Temple and Schur bounds for Cr₄Cu as a cubane with a dangling site

Sites 1, 2, 3, 5 are Cr³⁺ (s = 3/2); site 4 is Cu²⁺ (s = 1/2). H = Σ J Sᵢ·Sⱼ over 7 bonds (model values, cm⁻¹):
J = 20 on 4–5
J = 10 on 1–4, 2–4, 3–4
J = 8 on 1–2, 2–3
J = 7 on 1–3
Bound E(S), the lowest energy of total spin S, and find the ground state's spin.

Bounds are rounded outwards (lower ones down, upper ones up), and the squared elements w and the terms of Schur's sum are rounded up. Errors and differences come from the printed numbers.

With S(…) summing spins, H is H₀ = 7 S₁·S₃ + 8 S(1,3)·S₂ + 10 S(1,2,3,5)·S₄ plus V = 10 S₄·S₅. If S(1,3), S(1,2,3) and S(1,2,3,5) have spins a, b and c, H₀ has Kambe's levels ε = −0.5 a(a+1) + 4 b(b+1) − 5 c(c+1) + 5 S(S+1) − 45. Also 10 S₄·S₅ ≥ −10×(1/2)×(3/2 + 1) = −12.5.

By Weyl, a sector's nth level is at least its nth ε − 12.5; ρ is this bound for n = 2. Its first Kambe state has ⟨H⟩ = η ≥ E, where each bond of V adds J × projection factors × the dot product of the groups it joins. V's squared elements w to other states follow from 6j symbols, and only nonzero ones are listed. Temple gives E ≥ η − Σw/(ρ − η) if η < ρ. The Schur complement gives E ≥ L if L < ρ and Σ w/(ε − 12.5 − L) ≤ η − L.

S = 3/2, 20 multiplets: (a, b, c) = (2, 1/2, 2) at ε = −56.25, (1, 1/2, 2) at −54.25, (3, 3/2, 2) at −47.25, (2, 3/2, 2) at −44.25, …
  η = −56.25 + 10×(3/4)×(−3/2) = −67.5, and ρ = −66.75.
  To (2, 1/2, 1) at −36.25: w = 10²×15/64 < 23.44
  Temple: E ≥ −67.5 − 23.44/0.75 ≥ −98.754, worse than Weyl's −68.75.
  Schur: L = −68.677 works, as 23.44/19.927 ≤ 1.1763 ≤ 1.177.

S = 1/2, 13 multiplets: (a, b, c) = (2, 1/2, 1) at ε = −51.25, (1, 1/2, 1) at −49.25, (3, 3/2, 1) at −42.25, (2, 3/2, 1) at −39.25, …
  η = −51.25 + 10×(5/4)×(−1) = −63.75, and ρ = −61.75.
  Every w vanishes, so E = η.

S = 5/2, 21 multiplets: (a, b, c) = (3, 3/2, 3) at ε = −52.25, (2, 3/2, 3) at −49.25, (1, 3/2, 3) at −47.25, (0, 3/2, 3) at −46.25, …
  η = −52.25 + 10×(1/2)×(−2) = −62.25, and ρ = −61.75.
  To (3, 3/2, 2) at −22.25: w = 10²×7/16 = 43.75
  Temple: E ≥ −62.25 − 43.75/0.5 ≥ −149.750, worse than Weyl's −64.75.
  Schur: L = −63.759 works, as 43.75/29.009 ≤ 1.5082 ≤ 1.509.

Diagonalization certifies −68.11492 ≤ E(3/2) ≤ −68.11491. Errors from that upper end, relative to η − E ≈ −67.5 + 68.11491 = 0.61491, with Schur and Ritz keeping the lowest Kambe states exactly:
  Weyl: ≥ −68.75 (103%)
  Temple: ≥ −98.754 (4983%)
  1 to 5 states: ≥ −68.677 (91%), ≤ −67.5 (100%)
  10 states: ≥ −68.11492 (<0.01%), ≤ −68.11491 (<0.01%)
Second-order perturbation theory, −67.5 − 23.44/20 ≈ −68.672, is too low by 91% of η − E.

For other spins Weyl gives E(7/2) ≥ −49.75 from (3, 5/2, 4), E(9/2) ≥ −26.75 from (3, 7/2, 5), E(11/2) ≥ 4.25 from (3, 9/2, 6), and no less for the rest. So S = 3/2 is lowest, by between −63.759 + 68.11491 = 4.35591 and −63.75 + 68.11492 = 4.36492 cm⁻¹.